The transverse-field Ising model on a polyhedron of 16 triangles and 2 quadrilaterals, at Γ = 1.5

With Pauli matrices on 12 sites, H = C − Γ Σ Xᵢ and C = Σ J ZᵢZⱼ over 28 bonds:
J = −1 on the path 1–2–…–12, 1–6, 1–8, 1–9, 2–4, 2–5, 2–6, 3–9, 3–10, 4–10, 4–11, 5–7, 5–11, 6–8, 7–12, 8–12, 9–12, 10–12
Bound the lowest energy E₀.

Bounds are rounded outwards (lower ones down, upper ones up), and the values g(b) are rounded down before they are summed. Errors come from the printed bounds.

C is least, −28, in 2 configurations, such as all up. So −28 − 12×1.5 = −46 ≤ E₀ ≤ −28. Give each site half of its bonds' energy, of size at most ½Σ|J|. Xᵢ anticommutes with that, so E₀ ≥ −4×√(1.5² + 2²) − 8×√(1.5² + 2.5²) ≥ −33.324.

No off-diagonal element is positive, so E₀ ≥ min Hψ/ψ over configurations, for any ψ > 0 (Barta). Take ψ = r^(C/2) with r = 0.713. If flipping site i raises C by 2bᵢ, then Hψ/ψ = Σ g(bᵢ) with g(b) = −b/2 − 1.5×0.713ᵇ, which is at least −2.777 at b = 5, −2.388 at 4, −2.044 at 3, −1.763 at 2, −1.57 at 1, −1.5 at 0, −1.604 at −1, −1.951 at −2, −2.639 at −3, −3.805 at −4, −5.641 at −5. The worst configuration at each value of C:
C | configurations | down spins of the worst | Hψ/ψ
−28 | 2 | {} | 8g(5) + 4g(4) ≥ −31.768
−20 | 8 | {1} | 4g(5) + 3g(4) + 4g(3) + g(−4) ≥ −30.253
−18 | 16 | {2} | 4g(5) + 2g(4) + 3g(3) + 2g(2) + g(−5) ≥ −31.183
−14 | 32 | {3,4} | 3g(5) + 2g(4) + 2g(3) + g(2) + 2g(1) + g(−2) + g(−3) ≥ −26.688
−12 | 68 | {1,3} | 2g(5) + 2g(4) + 4g(3) + 2g(1) + 2g(−4) ≥ −29.256
−10 | 112 | {1,5} | 2g(5) + g(4) + 3g(3) + 2g(2) + 2g(1) + g(−4) + g(−5) ≥ −30.186
−8 | 208 | {2,9} | 2g(4) + 6g(3) + 2g(0) + 2g(−5) ≥ −31.322
−6 | 256 | {1,3,4} | g(5) + g(4) + 3g(3) + g(2) + 2g(1) + g(−1) + g(−2) + g(−3) + g(−4) ≥ −26.199
−4 | 352 | {1,3,7} | g(4) + 4g(3) + 4g(1) + 3g(−4) ≥ −28.259
−2 | 496 | {1,3,5} | g(5) + 2g(3) + 2g(2) + 3g(1) + g(−1) + 2g(−4) + g(−5) ≥ −29.956
0 | 608 | {2,7,9} | g(4) + 2g(3) + 4g(1) + 2g(0) + g(−4) + 2g(−5) ≥ −30.843
2 | 672 | {4,6,9} | g(3) + 2g(2) + 4g(1) + 2g(0) + 3g(−5) ≥ −31.773
4 | 586 | {1,3,7,11} | 8g(1) + 4g(−4) ≥ −27.78
6 | 400 | {4,6,7,9} | g(2) + 3g(1) + 2g(0) + 2g(−1) + g(−2) + g(−3) + 2g(−5) ≥ −28.553
8 | 208 | {2,7,9,11} | 4g(1) + 2g(0) + 2g(−1) + 2g(−4) + 2g(−5) ≥ −31.38
10 | 64 | {2,4,7,9,11} | 2g(1) + g(0) + 3g(−1) + 2g(−2) + 2g(−3) + g(−4) + g(−5) ≥ −28.078
12 | 8 | {2,4,6,7,9,11} | 6g(−1) + 4g(−2) + 2g(−5) ≥ −28.71
So Barta's bound is E₀ ≥ −31.773.

The eigenvector certifies −30.94226 ≤ E₀ ≤ −30.94225. It has mean X ≈ 0.33, and weight ≈ 0.72 on the 2 minima of C. Optimized Barta and Rayleigh bounds, with sizes counted after symmetry, and errors from that upper end relative to the 2.94225 that it gains below −28:
  log ψ ∝ C (1 parameter): −31.763 (28%) and −30.523 (14%)
  a weight per bond (5 parameters): −31.628 (23%) and −30.532 (14%)
  + ZᵢZⱼ at distance 2 (12 parameters): −31.296 (12%) and −30.822 (4.1%)
  + all ZᵢZⱼ (15 parameters): −31.203 (8.9%) and −30.834 (3.7%)
  + any function of each bᵢ (23 parameters, 0.3 s): −30.970 (0.94%) and −30.9345 (0.26%)
Minimizing ⟨H⟩ subject only to ⟨O†O⟩ ≥ 0 needs no enumeration. It gives −31.288 (12%; 48 moments) with O spanned by 1 and single Paulis, −31.288 (12%; 128 moments) with bond ZZ too and −30.962 (0.67%; 994 moments, 2 s) with all bond strings.

The two simple lower bounds at other fields, each retuned:
Γ | anticommutation ≥ | r | Barta ≥ | E₀ ≤
0.25 | −28.17 | 0.49 | −28.12 | −28.08
1 | −30.49 | 0.65 | −29.65 | −29.30
3 | −45.67 | 0.8297 | −43.13 | −40.32
10 | −123.26 | 0.9485 | −121.80 | −120.77